Local energies of the spin-½ Ising chain with a field along x

Each site n ∈ ℤ has a spin Sₙ of length ½ (ħ = 1), and

H = Σₙ [SᶻₙSᶻₙ₊₁ − 0.5 Sˣₙ].

Bound the ground-state energy per site, e, by Barta's inequality with Jastrow functions.

Bounds are rounded outwards (lower ones down, upper ones and ⟨H⟩ up), but a fraction's decimal after ≈ is rounded to the nearest. Gaps come from the printed bounds.

No off-diagonal element in the z basis is positive. The ground state is then nonnegative, so for any ψ > 0, e is an average of the local energy Hψ/ψ per site over configurations, and at least its minimum.

For ψ = 1 the local energy is 0 on the repeated pattern ↑, −0.5 on ↑↓, −1/3 on ↑↑↓ and −0.25 on ↑↑↑↓, and a search of all patterns finds nothing lower than −0.5.

For ψ = Πₙ u^(2 SᶻₙSᶻₙ₊₁), lowering Sᶻₙ multiplies ψ by u^(−2Sᶻₙ₋₁ − 2Sᶻₙ₊₁) (with the values before the move).

pattern | local energy | at u = 2/3
↑ | 0.25 − 0.25u⁻² | −0.3125
↑↓ | −0.25 − 0.25u² | −0.3611
↑↑↓ | −0.25 − (1/12)u² | −0.2870
↑↑↑↓ | −0.125 − 0.0625(u⁻² + u²) | −0.2934

Each piece of the local energy depends on at most three consecutive spins, so a configuration is a path through overlapping words, and the lowest is a cycle. The table shows a few, including the lowest from a search of them all, the pattern ↑↓, so e ≥ −13/36 ≈ −0.3611. In units of 1/144, the pieces that depend on a word's last spin and on none later add up to −45 on ↑↑↑, −72 on ↑↑↓, −52 on ↑↓↑, 0 on ↑↓↓, 0 on ↓↑↑, −52 on ↓↑↓, −72 on ↓↓↑, −45 on ↓↓↓. With V equal to −20 on ↑↑, 0 on ↑↓, 0 on ↓↑, −20 on ↓↓, adding V(word without its first spin) − V(word without its last) brings each to −52 or more.

For ψ = Πₙ u^(2 SᶻₙSᶻₙ₊₁) v^(2 SᶻₙSᶻₙ₊₂), lowering Sᶻₙ multiplies ψ by u^(−2Sᶻₙ₋₁ − 2Sᶻₙ₊₁) v^(−2Sᶻₙ₋₂ − 2Sᶻₙ₊₂).

pattern | local energy | at u = 2/3, v = 8/7
↑ | 0.25 − 0.25u⁻²v⁻² | −0.1807
↑↓ | −0.25 − 0.25u²v⁻² | −0.3351
↑↑↓ | −0.25 − (1/12)u²v² | −0.2984
↑↑↑↓ | −0.0625(u⁻²v² + u²v²) − 0.125v⁻² | −0.3157
↑↑↓↓ | −0.25v² | −0.3265
↑↑↑↓↓↓ | −1/12 − (1/12)u⁻²v² | −0.3282

With words of five spins, the search finds no cycle below the pattern ↑↓, so e ≥ −193/576 ≈ −0.3351.

A matrix-product state of bond dimension 16 gives e ≤ −0.3183. Each row below optimizes one factor for every product of z components of its type and of even degree. The factors printed above were simplified, so a row of the same type can do better. A gap is the distance to −0.3183 as a fraction of |e| ≈ 0.3183.

products | factors | e ≥ | gap | some lowest patterns | ⟨H⟩ in ψ | time
pairs, distance ≤ 1 | 1 | −0.354 | 11% | ↑, ↑↓ | −0.3106 | 0.01 s
pairs, distance ≤ 2 | 2 | −0.334 | 4.9% | ↑↓, ↑↑↓↓, ↑↑↑↓↓↓ | −0.3151 | 0.01 s
pairs, distance ≤ 3 | 3 | −0.329 | 3.4% | ↑↓, ↑↑↑↓, ↑↑↓↓ | −0.3159 | 0.01 s
pairs, distance ≤ 4 | 4 | −0.3267 | 2.6% | ↑↓, ↑↓↓, ↑↑↓↑↓↓ | −0.3161 | 0.03 s
pairs, distance ≤ 5 | 5 | −0.3259 | 2.4% | ↑↓, ↑↓↓, ↑↑↑↓↑↓ | −0.3162 | 0.03 s
pairs, distance ≤ 6 | 6 | −0.3256 | 2.3% | ↑↓, ↑↑↓↑↓↓↑↓, ↑↑↓↓↑↓↑↓ | not computed | 0.07 s
degree ≤ 4, distance ≤ 5 | 15 | −0.3221 | 1.2% | ↑↓, ↑↓↓, ↑↑↑↑↑↓ | −0.31762 | 0.09 s
degree ≤ 4, distance ≤ 6 | 26 | −0.3212 | 0.91% | ↑↓, ↑↑↓↓, ↑↑↓↑↓↑↓↓ | not computed | 0.5 s

So local energies and that state give −0.3212 ≤ e ≤ −0.3183. The lower bound comes from the optimized factors of the row “degree ≤ 4, distance ≤ 6”, by a separate certificate that is not printed. For comparison, locally translation-invariant density matrices on six spins give e ≥ −0.3220 (0.09 s), a gap of 0.0037, which is 1.3 times wider than the 0.0029 of local energies.